Two coupled potential curves

(a) A particle on the line with two internal states has H = −d²/dx² + [[V₁, C], [C, V₂]] (ħ²/2m = 1), with V₁ = 4x² + x, V₂ = 4x² − 6x + 1 and C = 3. Enclose its lowest energy E₀.
(b) As in (a), with V₂ = 4x² − 6x + 2.
(c) As in (a), with V₂ = 4x² − 6x + 4.

Bounds are rounded outwards (lower ones down, upper ones up). Gaps and percentages come from the rounded numbers as printed.

(a) Each channel obeys −d²/dx² ≥ W′ − W² with a W of its own. So with Uᵢ = Vᵢ + Wᵢ′ − Wᵢ², H ≥ E if U₁ > E and (U₁ − E)(U₂ − E) ≥ C² everywhere.

The uncoupled oscillators' W₁ = 2x + 1/4 and W₂ = 2x − 3/2 give the constants 31/16 and 3/4, so E₀ ≥ 43/32 − √((19/32)² + 9) = 43/32 − √9577/32 > −1.7145.

Take W₁ = W₂ = 3x/2 − 2/3, and E = −8/5. Then
  U₁ − E = 7x²/4 + 3x + 239/90 = (7/4)(x + 6/7)² + 863/630
  U₂ − E = 7x²/4 − 4x + 329/90
  (U₁ − E)(U₂ − E) − C² = 49x⁴/16 − 7x³/4 − 43x²/45 + 31x/90 + 5731/8100 = (49/16)(x² − 2x/7 − 1/5)² + (7/360)(x − 1/7)² + 26519/45360
so E₀ ≥ −8/5 = −1.6.

Take W₁ = 5x/3 − 1/3 and W₂ = 11x/6 − 1, and E = −4/3. Then
  U₁ − E = 11x²/9 + 19x/9 + 26/9 = (11/9)(x + 19/22)² + 87/44
  U₂ − E = 23x²/36 − 7x/3 + 19/6
  (U₁ − E)(U₂ − E) − C² = 253x⁴/324 − 487x³/324 + 64x²/81 − x/18 + 4/27 = (253/324)x²(x − 487/506)² + (1/192)(x − 16/3)² + 26927x²/437184
so E₀ ≥ −4/3 > −1.3334.

Upper bound. Put exp(−a(x − bᵢ)²/2) in channel i, with overlap exp(−a(b₁ − b₂)²/4). For a = 11/6, b₁ = 5/24 and b₂ = 7/12, the channels' energies are 11/12 + 12/11 + 55/144 = 3785/1584 and 11/12 + 12/11 − 41/36 = 86/99, and their coupling is 3e^(−33/512). So E₀ ≤ 5161/3168 − √((73/96)² + 9e^(−33/256)) < −1.2846.

So −1.3334 ≤ E₀ ≤ −1.2846, a gap of 2.8% of the height above the lower adiabatic curve's minimum (1.72). Numerically (uncertified) E₀ ≈ −1.28665. On the same scale the lower bounds −1.7145, −1.6000 and −1.3334 miss it by 25%, 18% and 2.7%, and the upper by 0.12%.

(b) The uncoupled oscillators' W₁ = 2x + 1/4 and W₂ = 2x − 3/2 give the constants 31/16 and 7/4, so E₀ ≥ 59/32 − √((3/32)² + 9) = 59/32 − 15√41/32 > −1.1578.

Take W₁ = W₂ = 3x/2 − 1/2, and E = −1. Then
  U₁ − E = 7x²/4 + 5x/2 + 9/4 = (7/4)(x + 5/7)² + 19/14
  U₂ − E = 7x²/4 − 9x/2 + 17/4
  (U₁ − E)(U₂ − E) − C² = 49x⁴/16 − 7x³/2 + x²/8 + x/2 + 9/16 = (49/16)(x² − 4x/7 − 1/6)² + (7/48)(x − 2/7)² + 1877/4032
so E₀ ≥ −1.

For a = 11/6, b₁ = 1/6 and b₂ = 1/2, the channels' energies are 11/12 + 12/11 + 5/18 = 905/396 and 11/12 + 12/11 = 265/132, and their coupling is 3e^(−11/216). So E₀ ≤ 425/198 − √((5/36)² + 9e^(−11/108)) < −0.7079.

So −1.0000 ≤ E₀ ≤ −0.7079, a gap of 17% of the height above the lower adiabatic curve's minimum (1.68). Numerically (uncertified) E₀ ≈ −0.71369. On the same scale the lower bounds −1.1578 and −1.0000 miss it by 26% and 17%, and the upper by 0.34%.

(c) The uncoupled oscillators' W₁ = 2x + 1/4 and W₂ = 2x − 3/2 give the constants 31/16 and 15/4, so E₀ ≥ 91/32 − √((29/32)² + 9) > −0.2902.

Take W₁ = W₂ = 3x/2 − 1/4, and E = −1/4. Then
  U₁ − E = 7x²/4 + 7x/4 + 27/16 = (7/4)(x + 1/2)² + 5/4
  U₂ − E = 7x²/4 − 21x/4 + 91/16
  (U₁ − E)(U₂ − E) − C² = 49x⁴/16 − 49x³/8 + 119x²/32 + 35x/32 + 153/256 = (49/16)x²(x − 1)² + (21/32)(x + 5/6)² + 109/768
so E₀ ≥ −1/4 = −0.25.

Take W₁ = 19x/10 − 1/20 and W₂ = 7x/4 − 3/4, and E = 1/16. Then
  U₁ − E = 39x²/100 + 119x/100 + 367/200 = (39/100)(x + 119/78)² + 2893/3120
  U₂ − E = 15x²/16 − 27x/8 + 41/8
  (U₁ − E)(U₂ − E) − C² = 117x⁴/320 − 321x³/1600 − 951x²/3200 − 151x/1600 + 647/1600 = (x − 1)²[(117/320)(x + 283/390)² + 59661/416000] + (1/16)(x + 3/8)² + 1527/25600
so E₀ ≥ 1/16 = 0.0625.

For a = 9/5, b₁ = 1/25 and b₂ = 2/5, the channels' energies are 9/10 + 10/9 + 29/625 = 23147/11250 and 9/10 + 10/9 + 56/25 = 1913/450, and their coupling is 3e^(−729/12500). So E₀ ≤ 17743/5625 − √((1371/1250)² + 9e^(−729/6250)) < 0.1192.

So 0.0625 ≤ E₀ ≤ 0.1192, a gap of 3.2% of the height above the lower adiabatic curve's minimum (1.75). Numerically (uncertified) E₀ ≈ 0.11762. On the same scale the lower bounds −0.2902, −0.2500 and 0.0625 miss it by 23%, 21% and 3.1%, and the upper by 0.090%.